A sum of squares for an Anderson impurity model on an open chain of six sites

The operator cᵢσ removes an electron of spin σ, with nᵢσ = c†ᵢσcᵢσ and nᵢ = nᵢ↑ + nᵢ↓. Summing over both spins, over all sites and over the bonds 1–2, 2–3, 3–4, 4–5, 5–6, H = −Σ t(c†ᵢσcⱼσ + h.c.) + Σ U nᵢ↑nᵢ↓ + Σ ε nᵢ. There are N particles. Enclose the lowest eigenvalue E₀ for
  t = 1 on 2–3, 3–4 and 3 elsewhere; U = 6 on site 1 and 0 elsewhere; ε = −4 on site 1 and 0 elsewhere; N = 5

Bounds are rounded outwards (lower ones down, upper ones up). Percentages come from the rounded numbers as printed.

The aim is to write the energy as a constant plus squares A†A, whose means cannot be negative. H is unchanged by complex conjugation and ↑ ↔ ↓. Average the ground state over the group that these generate, and write ≃ between operators that then have equal means. Then H ≃ −8n₁↑ − 12c†₁↑c₂↑ − 4c†₂↑c₃↑ − 4c†₃↑c₄↑ − 12c†₄↑c₅↑ − 12c†₅↑c₆↑ + 6n₁↑n₁↓. Take
  A₁ = 2c₄↑ − 4c₅↑ + 3c₆↑
    A₁†A₁ = 4n₄↑ + 16n₅↑ + 9n₆↑ − (8c†₄↑c₅↑ − 6c†₄↑c₆↑ + 12c†₅↑c₆↑ + h.c.) ≃ 4n₄↑ + 16n₅↑ + 9n₆↑ − 16c†₄↑c₅↑ + 12c†₄↑c₆↑ − 24c†₅↑c₆↑
  A₂ = 5c†₄↑ + 5c†₅↑ + 3c†₆↑
    A₂†A₂ = 59 − 25n₄↑ − 25n₅↑ − 9n₆↑ − (25c†₄↑c₅↑ + 15c†₄↑c₆↑ + 15c†₅↑c₆↑ + h.c.) ≃ 59 − 25n₄↑ − 25n₅↑ − 9n₆↑ − 50c†₄↑c₅↑ − 30c†₄↑c₆↑ − 30c†₅↑c₆↑
  A₃ = 10 − 2n₁↑ − 9n₁↓ − 10n₂↓ + 3c†₂↓c₃↓ − 3c†₃↓c₂↓ (a G condition, as squares of one-body operators are called)
    A₃†A₃ = 100 − 36n₁↑ − 99n₁↓ − 91n₂↓ + 9n₃↓ + 36n₁↑n₁↓ + 40n₁↑n₂↓ + 180n₁↓n₂↓ − 18n₂↓n₃↓ − (30c†₂↓c₃↓ + h.c.) ≃ 100 − 135n₁↑ − 91n₂↑ + 9n₃↑ − 60c†₂↑c₃↑ + 36n₁↑n₁↓ + 180n₁↑n₂↑ + 40n₁↑n₂↓ − 18n₂↑n₃↑
  A₄ = 2 − 2n₁↑ − 5n₁↓ + 4n₂↓ + 4c†₁↓c₂↓ − 4c†₂↓c₁↓ (a G condition)
    A₄†A₄ = 4 − 4n₁↑ + 21n₁↓ + 48n₂↓ + 20n₁↑n₁↓ − 16n₁↑n₂↓ − 72n₁↓n₂↓ − (36c†₁↓c₂↓ + h.c.) ≃ 4 + 17n₁↑ + 48n₂↑ − 72c†₁↑c₂↑ + 20n₁↑n₁↓ − 72n₁↑n₂↑ − 16n₁↑n₂↓
  A₅ = 3n₃↑ − 5c†₃↑c₄↑ (a G condition)
    A₅†A₅ = 9n₃↑ + 25n₄↑ − 25n₃↑n₄↑ − (15c†₃↑c₄↑ + h.c.) ≃ 9n₃↑ + 25n₄↑ − 30c†₃↑c₄↑ − 25n₃↑n₄↑
  (Σn − 5) ≃ −5 + 2n₁↑ + 2n₂↑ + 2n₃↑ + 2n₄↑ + 2n₅↑ + 2n₆↑, whose mean is 0
Let W = 10A₁†A₁ + 4A₂†A₂ + 2A₃†A₃ + 5A₄†A₄ + 4A₅†A₅ − 27(Σn − 5), and compare it with the energy term by term:
operator | coefficient in W | in 30H
c†₁↑c₂↑ | 5·(−72) = −360 | −360
c†₂↑c₃↑ | 2·(−60) = −120 | −120
c†₃↑c₄↑ | 4·(−30) = −120 | −120
c†₄↑c₅↑ | 10·(−16) + 4·(−50) = −360 | −360
c†₅↑c₆↑ | 10·(−24) + 4·(−30) = −360 | −360
n₁↑n₁↓ | 2·36 + 5·20 = 172 | 180
n₁↑ | 2·(−135) + 5·17 − 27·2 = −239 | −240
n₄↑ | 10·4 + 4·(−25) + 4·25 − 27·2 = −14 | 0
c†₄↑c₆↑ | 10·12 + 4·(−30) = 0 | 0
n₅↑ | 10·16 + 4·(−25) − 27·2 = 6 | 0
n₆↑ | 10·9 + 4·(−9) − 27·2 = 0 | 0
n₂↑ | 2·(−91) + 5·48 − 27·2 = 4 | 0
n₁↑n₂↓ | 2·40 + 5·(−16) = 0 | 0
n₁↑n₂↑ | 2·180 + 5·(−72) = 0 | 0
n₃↑ | 2·9 + 4·9 − 27·2 = 0 | 0
n₂↑n₃↑ | 2·(−18) = −36 | 0
n₃↑n₄↑ | 4·(−25) = −100 | 0
1 | 4·59 + 2·100 + 5·4 − 27·(−5) = 591 | 0
So 30H ≃ W − 591 − n₁↑ − 4n₂↑ + 14n₄↑ − 6n₅↑ + 8n₁↑n₁↓ + 36n₂↑n₃↑ + 100n₃↑n₄↑. As ⟨W⟩ ≥ 0 and products of n's have means in [0, 1] and the other terms in [−½, ½], E₀ ≥ (−591 − 1 − 4 − 6)/30 = −301/15 ≥ −20.0667.

For an upper bound, take the product (unnormalized; a ket lists its sites' occupations 0, ↑, ↓ or 2, and its own creation operators stand in the order of those sites, ↑ before ↓):
  2|2↑0⟩ + 6|20↑⟩ − 3|↑20⟩ − |↑↑↓⟩ + 7|↑↓↑⟩ − 2|↑02⟩ − 6|↓↑↑⟩ + 4|02↑⟩ − |0↑2⟩ on sites 1, 2 and 3, with ⟨c†₁↑c₂↑⟩ = 11/26, ⟨c†₁↓c₂↓⟩ = 6/13, ⟨c†₂↑c₃↑⟩ = 35/156, ⟨c†₂↓c₃↓⟩ = 7/52, ⟨n₁↑n₁↓⟩ = 10/39, ⟨n₁↑⟩ = 103/156, ⟨n₁↓⟩ = 19/39
  2|200⟩ + 3|↑↓0⟩ + 2|↑0↓⟩ − 3|↓↑0⟩ − 2|↓0↑⟩ + 4|020⟩ + 3|0↑↓⟩ − 3|0↓↑⟩ + 2|002⟩ on sites 4, 5 and 6, with ⟨c†₄↑c₅↑⟩ = ⟨c†₄↓c₅↓⟩ = ⟨c†₅↑c₆↑⟩ = ⟨c†₅↓c₆↓⟩ = 6/17
The blocks are created one after another. Between two of them, hopping has mean 0, and densities are independent. This gives −6·(11/26) − 6·(6/13) − 2·(35/156) − 2·(7/52) − 24·(6/17) = −9611/663 from the hopping, 6·(10/39) = 20/13 from the interaction and −4·(103/156) − 4·(19/39) = −179/39 from the site terms. So ⟨H⟩ = −3878/221 ≤ −17.5475.

Hence −20.0667 ≤ E₀ ≤ −17.5475, a gap of 17% of the energy that the trial state gains by hopping (14.496). Numerically (uncertified) E₀ ≈ −18.3223, so the lower bound has 69% of the slack.